12 + 2 unequal charges on the sphere S³ with the logarithmic repulsion −ln r

14 classical particles lie on the unit sphere in ℝ⁴: 12 of kind A with charge q = 1 and 2 of kind B with charge q = 2. A pair at chord distance r has the energy qq′ times −ln r. Enclose the lowest total energy E₀.

Bounds are rounded outwards (lower ones down, upper ones up). Unless stated otherwise, gaps come from the printed bounds.

With t = x·y = 1 − r²/2, two unit charges have f(t) = −½ ln(2 − 2t). The zonal polynomials of S³ are P₁ = t, P₂ = (4t² − 1)/3, P₃ = 2t³ − t, P₄ = (16t⁴ − 12t² + 1)/5, … By the addition theorem, Σ_ij z_i z_j P_k(t_ij) ≥ 0 for any weights z.

First take z = q. Then any h = Σ c_k P_k ≤ f with c₁, c₂, … ≥ 0 gives E₀ ≥ [256c₀ − 20h(1)]/2, as Σq = 16 and Σq² = 20. That is the Delsarte–Yudin problem for M = 64/5 ≈ 12.8 equal particles. If their low multipoles vanished, a particle's partners would have Σ t^j = M⟨t^j⟩ − 1, with the uniform average ⟨t^j⟩, that is −1, 2.2, −1, 0.6, … The best h of degree m touches f at the nodes t of their Gauss or Radau rule, with weights w, and proves 10 Σ w f. The table uses the unrounded t and w.
m | t (w) | f(t) | lower bound
1 | −0.085 (11.8) | −0.3872 | −45.70
2 | −1 (2.08), 1/9 (9.72) | −0.6931, −0.2877 | −42.39
3 | −0.629 (4.45), 0.245 (7.35) | −0.5906, −0.2064 | −41.440

A single h touches f at the same t for all pairs, whatever their charges. Instead give pairs of the kinds a and b their own h_ab = c_ab + Σ G_k[a, b] P_k ≤ f. If the matrices G_k are positive semidefinite, each multipole term T_k = ½ Σ_ij q_i q_j G_k[a_i, a_j] P_k(t_ij) is nonnegative, and E is a constant plus Σ_pairs qq′(f − h_ab) + Σ T_k. A certificate of degree 3, checked in interval arithmetic, is
h_AA = −0.27774 + 0.5807 P₁ + 0.2205 P₂ + 0.0727 P₃
h_AB = −0.28611 + 0.5498 P₁ + 0.1825 P₂ + 0.0446 P₃
h_BB = −0.29651 + 0.5206 P₁ + 0.1511 P₂ + 0.0274 P₃
The G_k pass an exact positivity test, with determinants 3.2×10⁻⁵, 1.1×10⁻⁵, 2.8×10⁻⁶. The constant is qq′c_ab for each pair, less ½q² Σ_k G_k[a, a] for each particle:
E₀ ≥ 66 × (−0.27774) + 48 × (−0.28611) + 4 × (−0.29651) − 6 × 0.8739 − 4 × 0.6991 = −41.28996.

Semidefinite programs give the best certificates. The middle columns are the dual optimum's nearest shell with at least 0.05 partners, as t (partners), and are uncertified.
degree | A around A | A around B | B around B | lower bound | seconds
1 | −0.049 (11) | −0.124 (12) | −0.204 (1) | −45.65 | 0.07
2 | 0.169 (9.02) | 0.042 (9.87) | −0.098 (1) | −42.30 | 0.1
3 | 0.343 (6.18) | 0.111 (9.44) | −0.102 (0.3) | −41.289 | 0.1
4 | 0.337 (6.34) | 0.153 (7.76) | −0.059 (1) | −41.2484 | 0.2
7 | 0.339 (6.3) | 0.152 (7.77) | −0.058 (1) | −41.2468 | 0.3
14 | 0.339 (6.3) | 0.152 (7.77) | −0.058 (1) | −41.2468 | 0.5

The best of 800 numerical descents has its nearest pairs in these ranges (up to four in a row).
pairs | t (partners) | energy of all such pairs
A around A | 0.46 to 0.15 (6.17), −0.04 (0.33), −0.25 to −0.29 (0.67), −0.46 to −0.7 (3.5) | −21.10531
A around B | 0.25 to 0.19 (5), 0.08 to 0.06 (2), −0.17 to −0.21 (1), −0.6 to −0.61 (1) | −18.65547
B around B | −0.01 (1) | −1.41161
So −41.2468 ≤ E₀ ≤ −41.1723. Relative to the correlation energy (the 11.67 saved over random positions), the gap is 2.3% with a single h of degree 3, and with matrices 38% at degree 1, 9.7% at 2, 1.0% at 3, 0.65% at 4, 0.64% at 7 and 0.64% at 14.

From unrounded values, the last gap comes from f − h on AA pairs (31%), f − h on AB pairs (23%), T₄ (21%), T₃ (18%) and other terms, each no larger (7% in all). In the degree-14 certificate, the top eigenvectors of G₁, G₂, …, times the charges, weight a B 1.87, 1.54, 0.98, −0.2 times as much as an A, against the charge ratio 2.